Bottom of the lowest band, from local energies, in a centred rectangular lattice with plane group c2mm

A particle in the infinite continuum has H = −∇² + V, where

V = −0.8 C₁ − 0.4 C₂
C₁ = cos x cos y
C₂ = cos 2x cos 2y

The coordinates are the phases bᵢ·r of the conventional cell's reciprocal basis, so ∇² = ∂x² + 2∂y², with energies in units of ħ²b₁²/2m. Reciprocal vectors G = (h, j) have integer entries with h + j even, and |G|² = h² + 2j². Bound the least energy E₀, which is measured from V's mean.

Bounds are rounded outwards (lower ones down, upper ones up). Percentages come from the printed numbers.

Term by term, V ≥ v = −(0.8×1 + 0.4×1) = −1.2. To improve on E₀ ≥ −1.2, write H = (∇ + ∇S)†·(∇ + ∇S) + ε, with S real and periodic. Here ε = V + ∇²S − |∇S|² is the local energy of exp(−S). The first term is nonnegative and annihilates exp(−S), so min ε ≤ E₀ ≤ max ε (Barta).

Build S from C₁ and C₂. Each symmetrized wave C below has −∇²C = tC, so its coefficient in ∇Cᵢ·∇Cⱼ is that in CᵢCⱼ times (tᵢ + tⱼ − t)/2.

wave | t | size at most
C₁ | 3 | 1
C₂ | 12 | 1
C₃ = cos 2x | 4 | 1
C₄ = cos 2y | 8 | 1
C₅ = cos 3x cos y | 11 | 1
C₆ = cos 4x | 16 | 1
C₇ = cos x cos 3y | 19 | 1
C₈ = cos 3x cos 3y | 27 | 1
C₉ = cos 4y | 32 | 1
C₁₀ = cos 4x cos 4y | 48 | 1

C₁² = 1/4 + (1/4) C₃ + (1/4) C₄ + (1/4) C₂, so |∇C₁|² = 3/4 + (1/4) C₃ − (1/4) C₄ − (3/4) C₂
C₁C₂ = (1/4) C₁ + (1/4) C₅ + (1/4) C₇ + (1/4) C₈, so ∇C₁·∇C₂ = (3/2) C₁ + (1/2) C₅ − (1/2) C₇ − (3/2) C₈
C₂² = 1/4 + (1/4) C₆ + (1/4) C₉ + (1/4) C₁₀, so |∇C₂|² = 3 + C₆ − C₉ − 3 C₁₀

For S = s₁C₁ + s₂C₂, ε has mean −0.75 s₁² − 3 s₂², and its terms include C₁ times −0.8 − 3 s₁ − 3 s₁s₂ and C₂ times −0.4 − 12 s₂ + 0.75 s₁².

The coefficients −4/15 and −1/30 would make ∇²S cancel V. Tuned for a term-by-term estimate, S = −0.27 C₁ − 0.029 C₂ gives
ε = −0.057198 − 0.01349 C₁ + 0.002675 C₂ − 0.018225 C₃ + 0.018225 C₄ − 0.00783 C₅ − 0.000841 C₆ + 0.00783 C₇ + 0.02349 C₈ + 0.000841 C₉ + 0.002523 C₁₀.
The waves add up to at most 0.09597 in size, so E₀ ≥ −0.1532.

Tuned for the true minimum, S = −0.27 C₁ − 0.025 C₂ gives
ε = −0.05655 − 0.01025 C₁ − 0.045325 C₂ − 0.018225 C₃ + 0.018225 C₄ − 0.00675 C₅ − 0.000625 C₆ + 0.00675 C₇ + 0.02025 C₈ + 0.000625 C₉ + 0.001875 C₁₀.
At (0, π), ε ≈ −0.1100, and subdivision proves −0.1101 ≤ ε ≤ 0.031 everywhere.

Since min ε is concave in S, it can be maximized numerically, and then proved by subdivision. The listed waves join S in order of their terms' sizes in the last ε above. The shortfall is measured from the upper end of −0.0589979 ≤ E₀ ≤ −0.0589978, which Ritz's method and a Schur complement give in 475 fully symmetric functions (the ground state is positive, so it has that symmetry).

waves in S | rounded coefficients of C₁, C₂ | E₀ ≥ | relative shortfall | time
C₁ and C₂ | −0.27, −0.026 | −0.1079 | 83% | 47 ms
+ C₃, C₈ | −0.27, −0.029 | −0.0794 | 35% | 41 ms
+ C₄, C₅, C₇ | −0.27, −0.029 | −0.0616 | 4.4% | 0.1 s
+ C₆, C₉, C₁₀ | −0.27, −0.028 | −0.0603 | 2.2% | 79 ms
+ 10 more from the previous row's ε | −0.27, −0.029 | −0.059014 | 0.027% | 0.2 s

Add one wave to C₁ and C₂ and optimize again, for six of the eight others. C₃ with a rounded coefficient of −0.011 gives E₀ ≥ −0.0954 (removing 26% of the shortfall), C₄ with 0.0061 gives −0.1049 (6.1%), C₅ with −0.0036 gives −0.1023 (11%), C₇ with 0.0016 gives −0.0953 (26%), C₈ with 0.0011 gives −0.0803 (56%) and C₁₀ with 0.00032 gives −0.1027 (11%).

Second-order perturbation theory gives −0.8²×(1/4)/3 − 0.4²×(1/4)/12 ≈ −0.056667, which is provably too high, by about 4.0% of |E₀|.